Two qubits with antisymmetric exchange, and one mode with transverse coupling

With Pauli matrices X, Y, Z and an untruncated oscillator a, in units of a's quantum,
H = 1.5(Z₁ + Z₂) + 0.25(X₁Z₂ − Z₁X₂) + a†a + 0.4X₂(a + a†).
Bound the ground energy E from below, by sums of squares and by constraints on the ground state's moments.

Bounds are rounded outwards (lower ones down, upper ones up). Gaps and percentages come from the printed numbers, unless stated otherwise.

H is real. A Ritz state with up to 6 quanta gives E ≤ −3.08527077, which is S ≈ 0.0439 below the uncoupled level at −3.0414. Dropping the square A†A with A = 0.4X₂ + a leaves −0.16 + 1.5(Z₁ + Z₂) + 0.25(X₁Z₂ − Z₁X₂), so E ≥ −3.2014, a gap of 2.6 S.

Any other squares A†A may be dropped too, if what remains acts on the qubits alone. Letting A combine a, a† and qubit operators of the same symmetry gives −3.08600, closing 99% of that gap. Further terms in A, the best pair first, with the runners-up in brackets:
Z₂a and Z₂a†: −3.085348, 99.9% closed (in their place, the pair with Z₁Z₂a would reach about −3.085349 and that with Z₁a −3.085834).

Pruned and rounded, such a certificate is H = R + Σ Qᵢⱼvᵢ†vⱼ, with Q positive semidefinite and given by its lower triangle:
v = (X₂, iY₂, Z₁Z₂, a, a†),
Q = [0.769; −0.75, 0.745; 0.12, −0.125, 0.024; 0.256, −0.146, −0.026, 0.97; 0.144, −0.146, 0.026, 0, 0.03].
Expanding reproduces H's terms with oscillators, here up to adjoints:
X₂a: 0.256 + 0.144 = 0.4
a†a: 0.97 + 0.03 = 1
iY₂a: 0.146 − 0.146 = 0
Z₁Z₂a: −0.026 + 0.026 = 0
What remains is R = −1.568 + 1.5Z₁ + 0.25X₁Z₂, whose lowest eigenvalue gives E ≥ −3.089. This short version closes 97% of the first gap.

Allowing every A that is linear in the oscillator is the same as minimizing ⟨H⟩ over moments of degree 2 with all ⟨A†A⟩ ≥ 0, and gives −3.085284. An eigenstate also has ⟨[H, O]⟩ = 0, which that optimum violates. Of the most violated cases, these four gain most, with shares from unrounded bounds:
[H, X₁a²] = −0.8X₁X₂a − 2X₁a² + 3iY₁a² − 0.5iY₁X₂a² has the mean −0.0054. Imposed alone, it closes 53% of what is left.
[H, iY₁a²] = −0.8iY₁X₂a + 3X₁a² − 2iY₁a² − 0.5(X₁X₂a² + Z₁Z₂a²) has the mean 0.0051. Imposed alone, it closes 51% of what is left.
[H, iY₁a†a] = 0.4i(Y₁X₂a − Y₁X₂a†) + 3X₁a†a − 0.5(X₁X₂a†a + Z₁Z₂a†a) has the mean 4.5e-4. Imposed alone, it closes 4.2% of what is left.
[H, iY₁X₂a²] = −0.8iY₁a − 0.5X₁a² + 3(X₁X₂a² − Y₁Y₂a²) − 2iY₁X₂a² has the mean −4.4e-4. Imposed alone, it closes 2.2% of what is left.
A ground state has ⟨O†[H, O]⟩ ≥ 0 as well, since O cannot lower its energy. One case limits the fourth moment:
O = a²: ⟨0.8X₂a†²a + 2a†²a²⟩ ≤ 0.

In the table O runs over the products whose commutator fits the degree, and ⟨Oᵢ†[H, Oⱼ]⟩ is a positive matrix.
constraints | moments | lower bound | gap/S | time
degree 2: squares | 51 | −3.085284 | 3.0e-4 | 10 ms
and [H, O] | 51 | −3.08527176 | 2.3e-5 | 20 ms
and O†[H, O] | 51 | −3.08527078* | 2.3e-7 | 40 ms
degree 4: squares alone | 125 | −3.085284 | 3.0e-4 | 30 ms
and O†[H, O] for O = a² | 125 | −3.08527079 | 4.6e-7 | 30 ms
and [H, O] | 125 | −3.08527078* | 2.3e-7 | 40 ms
and O†[H, O] | 125 | −3.08527078* | 2.3e-7 | 0.1 s
*Proved, but the solver was too inaccurate to tell whether these constraints give more.
Squares of degree 4 alone gain nothing, as their quartic terms cannot cancel. The solver's residuals are bounded with the ground state's ‖aᵏψ‖ ≤ 0.4ᵏ, which follows from taking those powers for O. Maximizing ⟨H⟩ under the last row's constraints gives E ≤ −3.0852707 with no trial state.

With ⟨H⟩ held below the Ritz bound, the sixth row encloses these moments of the equal mixture of ground states:
moment | first row's optimum (uncertified) | proved
⟨Z₁⟩ | −0.987 | [−0.9870, −0.9869]
⟨Z₂⟩ | −0.962 | [−0.9624, −0.9623]
⟨X₁Z₂⟩ | −0.160 | [−0.1600, −0.1599]
⟨Z₁X₂⟩ | 0.189 | [0.1886, 0.1887]
⟨X₂a⟩ | −0.114 | [−0.1140, −0.1139]
⟨a²⟩ | 0.046 | [0.0455, 0.0456]
⟨a†a⟩ | 0.017 | [0.0168, 0.0169]